Three electrons in a lattice of four wells, in one dimension

Three electrons (ħ = m = 1) move in the continuum between hard walls at x = ±4, in the potential v(x) = 0.5 cos(πx). They have the softened Coulomb repulsion w(r) = 1/√(r² + 1). E is the lowest doublet, and E′ the lowest quartet.

Bounds, including those on w, one-electron levels and Onsager's cost, are rounded outwards (lower ones down, upper ones up). Gaps and the percentage recovered come from the printed numbers.

The lowest one-electron levels are:
orbital | free wavenumber | energy to first order in v | certified at least
1 | (1/8)π | 0.077 + 0 | 0.050
2 | (1/4)π | 0.308 + 0 | 0.274
3 | (3/8)π | 0.694 + 0 | 0.638
4 | (1/2)π | 1.234 − 0.250 | 0.977
Dropping w gives E ≥ 2 × 0.050 + 0.274 = 0.374, and w ≥ w(8) ≥ 0.124 for each of three pairs raises that to 0.746.

Onsager: w is positive definite, so the three electrons with countercharges 0.9, 0.9 and 0.9 at −2.25, 0 and 2.25 have energy ≥ 0, self-terms included. In place of their repulsion, v gains 0.9w(|x + 2.25|) + 0.9w(|x|) + 0.9w(|x − 2.25|), at a cost of ½(3 + 0.9² + 0.9² + 0.9²)w(0) + 1.62w(2.25) + 0.81w(4.5) ≤ 3.549. The new levels give E ≥ 2 × 1.507 + 1.635 − 3.549 = 1.100, recovering 55% of w's effect (about 1.33).

A preliminary trial state gives E ≤ 1.71. Bazley's inequality w ≥ P[P(w + c)⁻¹P]⁻¹P − c holds for any projection P and shift c > 0. If P keeps the orbital products with energy under the cutoff 1.71 + 3c, all others stay at or above 1.71, and a finite matrix gives the bound. Projected singly, the pairs in the orbitals (1,1,2), even or odd under exchange, would trade means for harmonic means:
pair | number | ⟨w⟩ | 1/⟨1/(w + 0.1)⟩ − 0.1
(1,1) even | 1 | 0.601 | 0.509
(1,2) odd | 1.5 | 0.513 − 0.162 ≈ 0.351 | 0.316
(1,2) even | 0.5 | 0.513 + 0.162 ≈ 0.675 | 0.596
First order is about 0.374 + 0.601 + 1.5 × 0.351 + 0.5 × 0.675 ≈ 1.839. The cutoff 2.01 keeps 17 doublets and gives 1.695. The best trial state's main configurations in the first eight orbitals have these uncertified weights.
orbitals | energy | in that matrix's lowest state | in the best trial state
(1,1,2) | 2 × 0.050 + 0.274 = 0.374 | 0.8415 | 0.8331
(1,2,3) | 0.050 + 0.274 + 0.638 = 0.962 | 0.1157 | 0.1163
(1,1,4) | 2 × 0.050 + 0.977 = 1.077 | 0.0333 | 0.0359
(2,3,3) | 0.274 + 2 × 0.638 = 1.550 | 0.0047 | 0.0059
(1,3,4) | 0.050 + 0.638 + 0.977 = 1.665 | 0.0046 | 0.0046
(2,4,4) | 0.274 + 2 × 0.977 = 2.228 | left out | 0.0011
(3,3,4) | 2 × 0.638 + 0.977 = 2.253 | left out | 0.0010
all others | – | 0.0002 | 0.0021

Rayleigh–Ritz gives upper bounds, and gaps are relative to w's effect, 1.33.
c | cutoff | states | lower | upper | gap | time
0.1 | 2.01 | 17 | 1.695 | 1.713 | 1.4% | 50 ms
0.7 | 3.81 | 43 | 1.7042 | 1.7060 | 0.14% | 50 ms
2 | 7.71 | 138 | 1.70536 | 1.70547 | 0.0083% | 70 ms
5 | 16.71 | 475 | 1.7054346 | 1.7054373 | 0.00020% | 0.20 s
So 1.7054346 ≤ E ≤ 1.7054373. The trial state has ⟨Σw⟩ ≈ 1.22 and largest natural occupations 1.926, 0.997, 0.070, 0.006.

The same method encloses the other state.
state | bound without w | main orbitals and weight | lower | upper | minus E
lowest quartet | 0.962 | (1,2,3), 95% | 2.0188323 | 2.0188332 | [0.3133950, 0.3133986]

Other repulsions give:
w | E | E′ − E
0.1/√(r² + 1) | [0.52037, 0.52038] | [0.55238, 0.55240]
0.25/√(r² + 1) | [0.73227, 0.73228] | [0.50283, 0.50286]
0.5/√(r² + 1) | [1.07164, 1.07165] | [0.42958, 0.42960]
1.5/√(r² + 1) | [2.29121, 2.29122] | [0.22930, 0.22932]